A particle in a convex hexagon

The vertices are A(1, 0), B(4, 0), C(6, 1), D(3, 5), E(0, 4) and F(0, 1). Bound the lowest eigenvalue λ of the continuum −∇² with hard walls.

Bounds are rounded outwards (lower ones down, upper ones up), and mean energies are rounded up. Gaps and errors come from the printed bounds.

Each side has a linear function d that vanishes on it, and a point's distance from it is d/|∇d|.

side | function | length | value at (2, 2) | length/distance
AB | d₁ = y | 3 | 2 | 3/2
BC | d₂ = 2y + 4 − x | √5 | 6 | 5/6
CD | d₃ = 27 − 4x − 3y | 5 | 13 | 25/13
DE | d₄ = x + 12 − 3y | √10 | 8 | 5/4
EF | d₅ = x | 3 | 2 | 3/2
FA | d₆ = x + y − 1 | √2 | 3 | 2/3

The area is S = 21, the perimeter P = 17.813, and the last column adds up to Q = 7.6731. As 3d₁ + d₃ + 4d₅ = 27, the inradius is R ≤ 27/(3 + 5 + 4) ≤ 2.250. With j = 2.4048255… the first zero of J₀, the classical inequalities for convex regions give:

name | inequality | bound
Hersch | λ ≥ (π/2R)² | 0.4873
Makai | λ ≥ (πP/4S)² | 0.4438
Faber–Krahn | λ ≥ πj²/S | 0.8651
Pólya–Szegő | λ ≤ j²Q/2S | 1.057
Pólya | λ ≤ (πP/2S)² | 1.776

Next, |∇ψ|² = (1/5)(∂xψ − 2∂yψ)² + (1/5)(2∂xψ + ∂yψ)². The longest chords in these directions are (16/7)×(1, −2) (between B and (12/7, 32/7)) and (24/11)×(2, 1) (between F and (48/11, 35/11)). On a chord t×v, the squared derivative along v costs at least π²/t², so λ ≥ π²(49/1280 + 121/2880) ≥ 0.7924.

Barta's bound is the infimum of −∇²φ/φ for a positive φ. With φ = d₁^0.5 d₂^0.5 d₃^0.9 d₄^0.5 d₅^0.8 d₆^0.3 that ratio is

0.25/d₁² + 1.25/d₂² + 2.25/d₃² + 2.5/d₄² + 0.16/d₅² + 0.42/d₆² − 1/(d₁d₂) + 2.7/(d₁d₃) + 1.5/(d₁d₄) − 0.3/(d₁d₆) + 1.8/(d₂d₃) + 3.5/(d₂d₄) + 0.8/(d₂d₅) − 0.3/(d₂d₆) − 4.5/(d₃d₄) + 5.76/(d₃d₅) + 3.78/(d₃d₆) − 0.8/(d₄d₅) + 0.6/(d₄d₆) − 0.48/(d₅d₆).

Exact Bernstein coefficients on 17 triangles show it to be at least 0.615. At (2.1, 2), where d = (2, 5.9, 12.6, 8.1, 2.1, 3.1), it is 0.6164. This bound is below Faber–Krahn's.

Crouzeix–Raviart elements prove λ₂ ≥ 2.10, so Temple's bound is mean − variance/(2.10 − mean). The trial states are d₁d₂d₃d₄d₅d₆ times a polynomial. The mean energy and variance below belong to the polynomial that is best for Temple, and Rayleigh's upper bound has its own.

degree | terms | mean | variance | Temple | Rayleigh | gap/Rayleigh | time
0 | 1 | 1.190 | 0.835 | 0.272 | 1.190 | 77% | 7 ms
1 | 3 | 1.072 | 0.290 | 0.789 | 1.006 | 22% | 9 ms
2 | 6 | 1.0760 | 0.2813 | 0.8012 | 0.9642 | 17% | 10 ms
4 | 15 | 1.0888 | 0.253 | 0.8386 | 0.9441 | 11% | 20 ms
6 | 28 | 1.06734 | 0.2103 | 0.8636 | 0.9394 | 8.1% | 30 ms
8 | 45 | 1.05305 | 0.18244 | 0.8787 | 0.93805 | 6.3% | 50 ms

Lehmann–Goerisch with 641 quintic finite-element functions gives 0.9371590 ≤ λ ≤ 0.9371609. Measured from the latter, Temple's error at degree 8 is about 66 times Rayleigh's. At B, with 153.4°, ψ grows as r^1.17, but these polynomials as r².